Relaxation rate of a facilitated spin chain with a softened constraint

In equilibrium the sites of an infinite chain independently hold 0 or 1, with probabilities 9/25 and 16/25. Site i is redrawn at rate 1 if all of {i + 1, i + 2} are 1, and at rate 1/10 otherwise. Bound the generator's gap Δ.

All bounds are rounded outwards (lower ones down, upper ones up). The percentage width comes from the printed bounds, as does the percentage after “at least”, which is rounded down.

Minus the generator is H = Σhᵢ, where hᵢ = g(1 − average over site i), and the rate g depends on the context, which is written with a dot for that site. Comparison with independent sites gives Δ ≥ 1/10.

On 2 free sites (in parentheses) between fixed ones, the nonzero blocks of H are
(00,01,10,11)00 (and 1 more with this spectrum): [[32,−16,−16,0], [−9,25,0,−16], [−9,0,25,−16], [0,−9,−9,18]]/250, eigenvalues 0, 1/10 (×2), 1/5
(00,01,10,11)10: [[32,−16,−16,0], [−9,169,0,−160], [−9,0,25,−16], [0,−90,−9,99]]/250, characteristic polynomial x(10x − 1)(2500x² − 3000x + 419), eigenvalues 0, 1/10, (30 − √481)/50, (30 + √481)/50
(00,01,10,11)11: [[176,−160,−16,0], [−90,250,0,−160], [−9,0,169,−160], [0,−90,−90,180]]/250, characteristic polynomial x(x − 1)(250x² − 525x + 194), eigenvalues 0, 0.479, 1, 1.62

On 3 free sites, the slowest blocks of H are
(000,001,010,011,100,101,110,111)00 (and 1 more with this spectrum): [[48,−16,−16,0,−16,0,0,0], [−9,41,0,−16,0,−16,0,0], [−9,0,41,−16,0,0,−16,0], [0,−9,−9,178,0,0,0,−160], [−9,0,0,0,41,−16,−16,0], [0,−9,0,0,−9,34,0,−16], [0,0,−9,0,−9,0,34,−16], [0,0,0,−90,0,−9,−9,108]]/250, eigenvalues 0, 1/10 (×2), 0.142, 1/5 (×2), 0.281, …
(000,001,010,011,100,101,110,111)10: [[48,−16,−16,0,−16,0,0,0], [−9,185,0,−160,0,−16,0,0], [−9,0,41,−16,0,0,−16,0], [0,−90,−9,259,0,0,0,−160], [−9,0,0,0,41,−16,−16,0], [0,−9,0,0,−9,178,0,−160], [0,0,−9,0,−9,0,34,−16], [0,0,0,−90,0,−90,−9,189]]/250, eigenvalues 0, 1/10, 0.158, (30 − √481)/50, 0.261, …

Upper bounds. A test function Σₓe^(ikx)uₓ gives Δ ≤ f/S, its Dirichlet form over its variance, per site. Below, [w] is 1 where the string w occurs and 0 elsewhere. For u = [000] at k = 0, f sums probability × rate × |change|² over one direction of each move that contributes: 00(1→0)00 0.01075 × 9/250 × 9; 00(1→0)01 0.01911 × 9/250 × 4; 00(1→0)10 0.01911 × 9/250 × 1; 00(1→0)11 0.03397 × 9/25 × 1; 10(1→0)00 0.01911 × 9/250 × 4; 10(1→0)01 0.03397 × 9/250 × 1; 1(1→0)00 0.05308 × 9/250 × 1. S is the Fourier sum of the covariances at all distances, and both come from unrounded values. The best few distinct bounds from each length of string, with k the best multiple of π/2 or π/3 for each u:
u | mean | covariance at distance 0, 1, … | k | S | f | Δ ≤
[0] | 9/25 | 144/625 | 0 | 144/625 | 0.108 | 0.469
[00] | 81/625 | 0.113, 0.0299 | 0 | 67392/390625 | 2594592/48828125 | 77/250
[10] | 144/625 | 0.177, −0.0531 | π | 0.283 | 0.0880 | 0.311
[000] | 729/15625 | 0.0445, 0.0146, 0.00387 | 0 | 0.08146 | 0.02504 | 0.308
[010] | 0.0829 | 0.0761, −0.00688, 0.0122 | π | 0.1143 | 0.03562 | 0.312
[1010] | 0.0531 | 0.0503, −0.00282, 0.00941, −0.00282 | π | 0.0804 | 0.0262 | 0.326
[01010] | 0.0191 | 0.0187, −0.000365, 0.00404, −0.000365, … | π | 0.02958 | 0.01113 | 0.377
[101010] | 0.0122 | 0.0121, −0.000150, 0.00267, −0.000150, … | π | 0.019315 | 0.0078417 | 0.406
Optimizing u on 2, 3, 7, 9 sites (2, 4, 64, 256 parameters, 0.6 s) gives Δ ≤ 0.306, 0.258, 0.2152, 0.2141.

Lower bounds. Let εₘ be the least nonzero level of m consecutive terms with the worst fixed boundary. Terms more than 2 apart commute, so their products are ≥ 0, and ‖h‖ ≤ 1. Squaring the block and adding its translates, as Knabe did, then gives Δ ≥ (mεₘ − 2²)/(m − 2), which no length below makes positive. More flexibly, a semidefinite program makes Σᵢⱼhᵢhⱼ/(m − |i − j|) − γΣhᵢ/m + Y⊗1 − 1⊗Y ≥ 0 on the block, where Y acts on the excited states of m − 1 terms, within each class of strings that they connect. Over all translates Y cancels and only distant products are missing, so H² ≥ γH and Δ ≥ γ.
m | largest matrix | εₘ ≥ | that boundary | unknowns in Y | γ | seconds
3 | 8 | 1/10 | …00 | 24 | 0.00783 | 0.03
4 | 16 | 1/10 | …00 | 112 | 0.150 | 0.05
5 | 32 | 1/10 | …00 | 480 | 0.196 | 0.2
6 | 64 | 1/10 | …00 | 1984 | 0.2070 | 2
7 | 128 | 0.099999 | …00 | 8064 | 0.2115 | 77
8 | 256 | 0.099999 | …00 | – | not run | 0.1

What mattered at m = 6. Each version of that inequality is limited by a worst block state (uncertified), whose products at distance 0, 1, … add up to about the best γ, in units of its energy. With Y = 0 it has ≈0, ≈0, ≈0, ≈0, 40, 60% of its energy on successive terms (averaged over degenerate states), whereas Y forces equal shares.
version | % of its energy in the leading contexts | products by distance | γ
Y = 0 | ·10: 46, ·00: 34, ·01: 20 | 0.1000, ≈0, ≈0, ≈0, ≈0, ≈0 | 0.0999
no products beyond distance 2 | ·10: 34, ·00: 26, ·11: 25, ·01: 15 | 0.324, −0.081, −0.109 | 0.133
full | ·11: 32, ·10: 28, ·00: 26, ·01: 14 | 0.384, −0.111, −0.109, 0.025, 0.015, 0.004 | 0.2070

So 0.2115 ≤ Δ ≤ 0.2141, a width of 1.2% of the upper bound. The level ε₈ ≤ 0.100001, with ≈0, ≈0, ≈0, ≈0, ≈0, ≈0, 40, 60% of its energy on successive terms (averaged over its degenerate states), lies at least 52% below Δ: the ends put it inside the bulk gap.